Ising trigonal bipyramid of five spins with a mode that stretches one bond and shortens another

With Pauli matrices X, Y, Z, and no cut-off on the quanta, whose energy is the unit,
H = h + a†a + gV(a + a†), g = 0.8,
h = 0.25(X₁ + X₂ + X₃ + X₄ + X₅) + 0.25(Z₁Z₂ + Z₁Z₃ + Z₁Z₄ + Z₁Z₅ + Z₂Z₃ + Z₂Z₄ + Z₂Z₅ + Z₃Z₄ + Z₃Z₅),
V = −Z₁Z₂ + Z₃Z₅.
Enclose the lowest energy E.

Bounds are rounded outwards (lower ones down, upper ones up). Gaps come from the printed numbers.

h has the lowest level −1.543. With |A|² = A†A, dropping |a + gV|² leaves h − 0.64V² ≥ −3.478, where
V² = 2 − 2Z₁Z₂Z₃Z₅.
The bound ignores the commutators
C = [h, V] = 0.5i(Y₁Z₂ + Z₁Y₂ − Y₃Z₅ − Z₃Y₅),
D = [V, C] = −X₁ − X₂ − X₃ − X₅,
C†C = 1 + 0.5(X₁X₂ + X₃X₅) − 0.5(Y₁Z₂Y₃Z₅ + Y₁Z₂Z₃Y₅ + Z₁Y₂Y₃Z₅ + Z₁Y₂Z₃Y₅).

Eigenstates have ⟨[H, Va]⟩ = ⟨(C − V)a − gV²⟩ = 0. Adding cg times this and its adjoint turns the square into |a + g(1 − c)V − gcC|², and leaves h − g²[(1 + c²)V² − c(1 − c)D + c²C†C]. Its lowest level, a lower bound on E for any c, is at least −3.458 at c = 0.03, −3.450 at 0.05, −3.447 at 0.1, −3.469 at 0.15 and −3.514 at 0.2 (near the best of eleven values tried, 10 ms in all). For c = 0.1 the operator is
h − 0.6464V² + 0.0576D − 0.0064C†C = −1.2992 + 0.1924(X₁ + X₂ + X₃ + X₅) + 0.25X₄ − 0.0032(X₁X₂ + X₃X₅) + 0.25(Z₁Z₂ + Z₁Z₃ + Z₁Z₄ + Z₁Z₅ + Z₂Z₃ + Z₂Z₄ + Z₂Z₅ + Z₃Z₄ + Z₃Z₅) + 0.0032(Y₁Z₂Y₃Z₅ + Y₁Z₂Z₃Y₅ + Z₁Y₂Y₃Z₅ + Z₁Y₂Z₃Y₅) + 1.2928Z₁Z₂Z₃Z₅.

The adiabatic bound works with the coordinate q = (a + a†)/2 instead. The zero-point energy of an oscillator of frequency κ gives a†a ≥ (1 − κ²)q² − (1 − κ)/2, and what is left can be minimized at each q. The lowest level of h + 1.6qV is concave in q, so it lies above its chords, and its slope is at most 3.2 in size. At q = −2, −1.75, …, 2 it is at least −6.826, −6.037, −5.25, −4.47, −3.699, −2.948, −2.247, −1.698, −1.544, −1.894, −2.551, −3.297, −4.07, −4.854, −5.643, −6.436, −7.23. With κ = 0.1 the worst piece is −0.885 − 3.172q + 0.99q² − 0.45, at q ≈ 1.602, so E ≥ −3.876. A finer and wider grid gives −3.876 at κ = 0.1, and a coherent state at q = 1.5625 gives E ≤ −3.399.

Ritz gives −2.171 with 1 quantum, −2.685 with 2, −3.199 with 4 and −3.3998 with 8. From below, E ≥ x if every 32×32 pivot Fₙ = h + n − x − (n + 1)g²VFₙ₊₁⁻¹V is positive, where a completed square shows Fₙ ≥ n/2 for large n. With that and Ritz at 26 quanta, E is in [−3.4052353, −3.4052352] (80 ms). Relative to the shift from h's level (≈ 1.86) the gaps are 3.9% (square), 2.2% (commutator) and 25% (adiabatic).

uncertified means | h | V² | D | C†C
lowest level at c = 0 | −1.07 | 3.76 | 1.33 | 0.81
at c = 0.1 | −0.97 | 3.89 | 0.81 | 0.92
Ritz state, with ⟨a†a⟩ ≈ 2.5 | −0.90 | 3.95 | 0.47 | 1.15

As g varies, with the lower bounds on the left:
g | square | commutator (c) | adiabatic (κ) | E | coherent state
0.2 | −1.616 | −1.599 (0.25) | −1.671 (0.8) | [−1.582, −1.581] | −1.547
0.4 | −1.881 | −1.824 (0.2) | −2.033 (0.4) | [−1.753, −1.752] | −1.650
0.6 | −2.474 | −2.413 (0.15) | −2.777 (0.15) | [−2.341, −2.340] | −2.319
0.8 | −3.478 | −3.447 (0.1) | −3.876 (0.1) | [−3.406, −3.405] | −3.399
1.2 | −6.600 | −6.590 (0.03) | −7.062 (0.05) | [−6.574, −6.573] | −6.572
1.6 | −11.057 | −11.052 (0.02) | −11.543 (0) | [−11.044, −11.043] | −11.040